Bose–Hubbard model on the lattice of corner-sharing octahedra at fixed chemical potential: moment bootstrap

Each site of the infinite lattice of corner-sharing octahedra (the anion sites of a cubic perovskite) holds any number of bosons, n = b†b. A site has 8 neighbours.
H = −Σ_⟨ij⟩ (b_i†b_j + h.c.) + 30 Σ n_i(n_i − 1) − 24 Σ n_i.
Bound e, the lowest energy per site over all particle numbers.

Bounds and proved ranges are rounded outwards (lower ends down, upper ends up). Gaps come from the rounded bounds.

For a first lower bound, dropping (b_i − b_j)†(b_i − b_j) ≥ 0 from every bond leaves 30n(n − 1) − 32n on each site. For n = 0, 1, 2, … this convex function starts 0, −32, −4, 84, so e ≥ −32.

Trial states give the upper bounds −24 from mean-field theory, which has n = 1; −24.088 from a product of clusters of 4 sites. A pair gas starts from n = 1 everywhere, with energy −24. Exciting a bond to the normalized first-order correction to its two sites costs Δ = 60, with matrix element τ = 2. Let ψ be the square root of a distribution that excites disjoint bonds with weight y² each, y = 0.033. As ψ ≥ 0 and no off-diagonal element of H is positive, other hops can be dropped, and a bond that is excited with probability w adds at most w(Δ − 2τ/y). The monomer–dimer recursion gives w ≥ 0.001071. With 4 bonds per site that adds at most −0.262, so e ≤ −24.262.

The bootstrap works with the moments of a large periodic lattice's ground state, which stays a ground state when averaged over the space group, complex conjugation and the global phase. Let 1 be a neighbour of site 0, and average over the choices. Then
e = −24⟨n⟩ + 30⟨b†²b²⟩ − 8⟨b₀†b₁⟩.
Minimizing this under constraints that the ground state obeys gives a lower bound. For any operators O, the matrix ⟨O†O′⟩ is positive (positivity), and ⟨[H, O]⟩ = 0 (stationarity). As no O can lower the energy, the matrix G(O, O′) = ½⟨O†[H, O′] + O′†[H, O]⟩ is positive too (stability). For example,
G(b, b) = 24⟨n⟩ − 60⟨b†²b²⟩ + 8⟨b₀†b₁⟩
G(b†, b†) = −24 + 96⟨n⟩ + 60⟨b†²b²⟩ − 8⟨b₀†b₁⟩
G(n, n) = 8⟨b₀†b₁⟩
G(b², b²) = −12⟨b†²b²⟩ − 120⟨b†³b³⟩ + 16⟨b₀†²b₀b₁⟩
G(b†b², b†b²) = −36⟨b†²b²⟩ − 156⟨b†³b³⟩ − 60⟨b†⁴b⁴⟩ + 16⟨b₀†²b₀b₁⟩ + 8⟨b₀†³b₀²b₁⟩
G(b†², b†²) = 24 + 768⟨n⟩ + 732⟨b†²b²⟩ + 120⟨b†³b³⟩ − 32⟨b₀†b₁⟩ − 16⟨b₀†²b₀b₁⟩
G(b, b†b²) = −36⟨b†²b²⟩ − 60⟨b†³b³⟩ + 8⟨b₀†²b₀b₁⟩

The first rung is positivity for the operators 1, b₀², b₀³, and b, b† and n on site 0 and its 8 neighbours. Later rungs add stationarity and stability, which grow with the moments in use, and these groups of operators with their adjoints (not counting any that the first rung has):
hops (16 operators): b_i†b_j, n_j on bonds at site 0
cubics (82 operators): b_i, n_i b_i, n_i b_j, b_i†b_j² on the hops' bonds
pairs (33 operators): b_i², b_i b_j there
quartics (49 operators): b_i†²b_i², b_i†²b_i b_j, n_i n_j there
integers: ⟨O†(n₀ − m)(n₀ − m − 1)O′⟩ is positive, for m = 0…3 and O of degree 2 or less
Each dual certificate is checked in interval arithmetic. Its residual is controlled by a priori bounds ⟨b†ᵏbᵏ⟩ ≤ 1.6, 0.82, 0.19, 0.078, … for k = 1, 2, …, which follow from G(bᵏ, bᵏ) ≥ 0.

Each row keeps the earlier constraints. Where there was a choice, the first column shows the gap that each candidate would leave, and the best was taken. Gaps to −24.262 are relative to the size of the best trial state's retained hopping energy, which is 0.519.
gap if added | added | moments | largest matrix | e ≥ | gap | seconds (other candidates excluded)
– | first rung | 13 | 10 | −32.034 | 1497% | 0.04
– | stationarity and stability | 23 | 10 | −32.034 | 1497% | 0.04
hops 180%, cubics 101%, pairs 1488%, quartics 965%, integers 1490% | cubics | 110 | 50 | −24.784 | 101% | 0.2
hops 52%, pairs 97%, quartics 52%, integers 40% | integers | 194 | 50 | −24.469 | 40% | 0.4
hops 38%, pairs 40%*, quartics 40% | hops | 263 | 50 | −24.461 | 38% | 1
pairs 38%*, quartics 35% | quartics | 990 | 75 | −24.444 | 35% | 8
– | pairs | 990 | 75 | −24.442 | 35% | 10
The last rung has 51 stationarity equations. Its gap is 141% without stability, 42% without cubics, 38%* without quartics, 38% without hops and still 35% without any one of integers, pairs or stationarity. An asterisk means that the solver stalled short of the optimum, and the entry is the best that was certified with those constraints or some of them.

Some optimal moments of the first and last rungs follow. They are uncertified, and quantities at an optimum use their unrounded values. Extremizing a moment on the last rung, with the energy held below the best trial state's, proves a range for it. A dash marks a first-rung moment that isn't in e, or a range that wasn't calculated.
moment | first rung | last rung | proved range
⟨n⟩ | 1.033 | 0.999 | 0.984 to 1.005
⟨b†²b²⟩ | 0.034 | 0.024 | 0.008 to 0.031
⟨b₀†b₁⟩ | 1.03 | 0.15 | 0.06 to 0.18
⟨n₀n₁⟩ | – | 0.994 | –
⟨b†³b³⟩ | – | 0.0001 | –
At the last optimum, G(b, b†b²)² ≤ G(b, b) G(b†b², b†b²) reads 0.234² ≤ 23.7 × 0.380. The bounds leave open whether the density is exactly 1. In all, −24.442 ≤ e ≤ −24.262. Fitted to the last rung's moments, the operator A ≈ b₀ − 3.99n₀b₀ + 1.27 Σ_j b_j − 0.21n₀ Σ_j b_j − 3.66 Σ_j n_j b_j has ⟨A†A⟩ = 0.0017 before rounding, against 1.0 for its first term alone, so its square is a nearly tight constraint.

With stationarity, stability, cubics, integers and hops added, at other chemical potentials:
coefficient of Σ n | e ≥ | trial state's e | ⟨n⟩
6 | −0.29 | −0.15 | 0.07 to 0.28
−9 | −9.59 | −9.26 | 0.78 to 1.01
−39 | −39.51 | −39.26 | 0.992 to 1.066
−54 | −57.98 | −56.46 | 1.15 to 1.67